Lowest level of a polyomino of 18 squares with free and hard walls

· A · · · · ·
B C · · · · ·
D E F G · · ·
H I J K L M N
O · · · P Q R

In the union of these 18 unit squares, a particle has the energy ∫|∇ψ|² + ∮αψ², so that ∂ψ/∂n + αψ = 0 on the boundary. Here α = ∞ (hard, ψ = 0) along the right of AC; and α = 0 (free, or Neumann) on every other wall. Bound the lowest eigenvalue λ, in the continuum. Which shared edges matter most to the lower bound?

Bounds are rounded outwards (lower ones down, upper ones up). Gaps and losses come from the printed bounds.

Along a straight run of squares, the energy per unit probability is at least the lowest level of an interval with the same length and end coefficients.

direction | runs | length | α at the ends | level ≥
along x | A | 1 | 0, ∞ | 2.4674
along x | BC | 2 | 0, ∞ | 0.6168
along x | DEFG | 4 | 0, 0 | 0
along x | HIJKLMN | 7 | 0, 0 | 0
along x | O | 1 | 0, 0 | 0
along x | PQR | 3 | 0, 0 | 0
along y | ACEI, BDHO | 4 | 0, 0 | 0
along y | FJ, GK, LP, MQ, NR | 2 | 0, 0 | 0

No square's two runs are cheaper than D's, so slicing gives only λ ≥ 0.

From above, try a piecewise bilinear ψ with these corner values:

 ·  0  0  ·  ·  ·  ·  ·
 2  1  0  ·  ·  ·  ·  ·
 3  2  0  8  9  ·  ·  ·
 4  4  5  8 12 17 19 20
 4  5  6  9 15 18 19 20
 5  5  ·  · 17 18 19 20

Summed over A to R, ∫|∇ψ|² = (4 + 12 + 16 + 16 + 84 + 244 + 60 + 4 + 12 + 60 + 178 + 124 + 16 + 6 + 4 + 34 + 6 + 6)/6 = 443/3 and ∫ψ² = (4 + 150 + 28 + 388 + 312 + 1108 + 3108 + 652 + 906 + 1794 + 4444 + 8710 + 11998 + 13692 + 814 + 10420 + 12324 + 13692)/36 = 21136/9. So λ ≤ 1329/21136 ≤ 0.06288.

Hersch's method gives each shared edge its own number p, and adds p∫ψ² over that edge to the energy on one side and −p∫ψ² on the other, which changes nothing in total. Each square then separates into intervals with these Robin coefficients at their ends (α at walls), and λ is at least the lowest square's level. The table gives each interval's two coefficients and its ground state, with rounded constants and coordinates measured within the square, and adds up the exact levels, each rounded down.

square | x ends: ground state | y ends: ground state | level ≥
A | (0, ∞): cos(πx/2) | (−1.426, 0): cosh(1.56(1−y)) | 2.4674 − 2.4282 = 0.0392
B | (0, 0.436): cos(0.616x) | (−0.308, 0): cosh(0.585(1−y)) | 0.3794 − 0.3424 = 0.0370
C | (−0.436, ∞): sin(1.23(1−x)) | (−1.232, 1.426): sinh(1.21(1−y) + 1.3) | 1.5133 − 1.4757 = 0.0376
D | (0, 0.023): cos(0.151x) | (−0.224, 0.308): sin(0.121(1−y) + 0.37) | 0.0228 + 0.0145 = 0.0373
E | (−0.023, −0.489): cosh(0.774x − 0.030) | (−0.16, 1.232): sin(0.798(1−y) + 0.57) | −0.5992 + 0.6369 = 0.0377
F | (0.489, −0.216): cos(0.392x − 0.90) | (−0.112, 0): cosh(0.341(1−y)) | 0.1532 − 0.1164 = 0.0368
G | (0.216, 0): cos(0.449(1−x)) | (−0.155, 0): cosh(0.404(1−y)) | 0.2013 − 0.1634 = 0.0379
H | (0, −0.124): cosh(0.360x) | (−0.038, 0.224): cos(0.409y + 0.093) | −0.1293 + 0.1670 = 0.0377
I | (0.124, −0.209): cosh(0.338x + 0.39) | (0, 0.16): cos(0.390y) | −0.1142 + 0.1518 = 0.0376
J | (0.209, −0.231): cosh(0.266x + 1.1) | (0, 0.112): cos(0.329y) | −0.0708 + 0.1079 = 0.0371
K | (0.231, −0.276): cosh(0.332x + 0.86) | (0, 0.155): cos(0.384y) | −0.1104 + 0.1473 = 0.0369
L | (0.276, −0.095): cos(0.382x − 0.63) | (−0.105, 0): cosh(0.330(1−y)) | 0.1458 − 0.1088 = 0.0370
M | (0.095, −0.04): cos(0.224x − 0.40) | (−0.013, 0): cosh(0.114(1−y)) | 0.0502 − 0.0131 = 0.0371
N | (0.04, 0): cos(0.199(1−x)) | (−0.002, 0): cosh(0.0447(1−y)) | 0.0394 − 0.0021 = 0.0373
O | (0, 0): 1 | (0, 0.038): cos(0.194y) | 0.0375
P | (0, −0.063): cosh(0.254x) | (0, 0.105): cos(0.318y) | −0.0644 + 0.1014 = 0.0370
Q | (0.063, −0.036): cos(0.157x − 0.38) | (0, 0.013): cos(0.114y) | 0.0245 + 0.0129 = 0.0374
R | (0.036, 0): cos(0.189(1−x)) | (0, 0.002): cos(0.0447y) | 0.0355 + 0.0019 = 0.0374

Hence λ ≥ 0.0368, set by F. Subdividing tightens this. Each row below uses the optimal p on its grid for the lower bound, and Rayleigh–Ritz with piecewise biquadratic functions for the upper one. Graded parts grow as 1:3:5:… from both ends.

parts per side | numbers p | functions | lower | upper | gap/upper | time
1 | 23 | 94 | 0.0373 | 0.0532 | 30% | 8 ms
2 equal | 118 | 332 | 0.0414 | 0.0513 | 19% | 20 ms
4 graded | 524 | 1240 | 0.0451 | 0.0495 | 8.9% | 50 ms
8 graded | 2200 | 4784 | 0.0469 | 0.0488 | 3.9% | 0.2 s
16 graded | 9008 | 18784 | 0.04769 | 0.04843 | 1.5% | 1.0 s

The undivided squares give 0.0373 with optimal p. Here one edge at a time is held at p = 0, a plain Neumann cut, and the others are re-optimized.

edge | size of its best p | λ ≥ | loss
H–O | 0.04 | 0 | 0.0373
K–L | 0.28 | 0 | 0.0373
C–E | 1.23 | 0.0216 | 0.0157
E–F | 0.49 | 0.0274 | 0.0099
J–K | 0.23 | 0.0315 | 0.0058
F–G | 0.22 | 0.0326 | 0.0047
G–K | 0.16 | 0.0340 | 0.0033
I–J | 0.21 | 0.0341 | 0.0032
L–P | 0.11 | 0.0343 | 0.0030
B–C | 0.44 | 0.0346 | 0.0027
L–M | 0.09 | 0.0347 | 0.0026
B–D | 0.31 | 0.0351 | 0.0022
D–H | 0.22 | 0.0352 | 0.0021
A–C | 1.43 | 0.0358 | 0.0015

No other edge costs more than the last row. The largest p, 1.43 at A–C, isn't the most needed: its two squares hold 0.1% of the best trial state, and those of H–O hold 2.8%.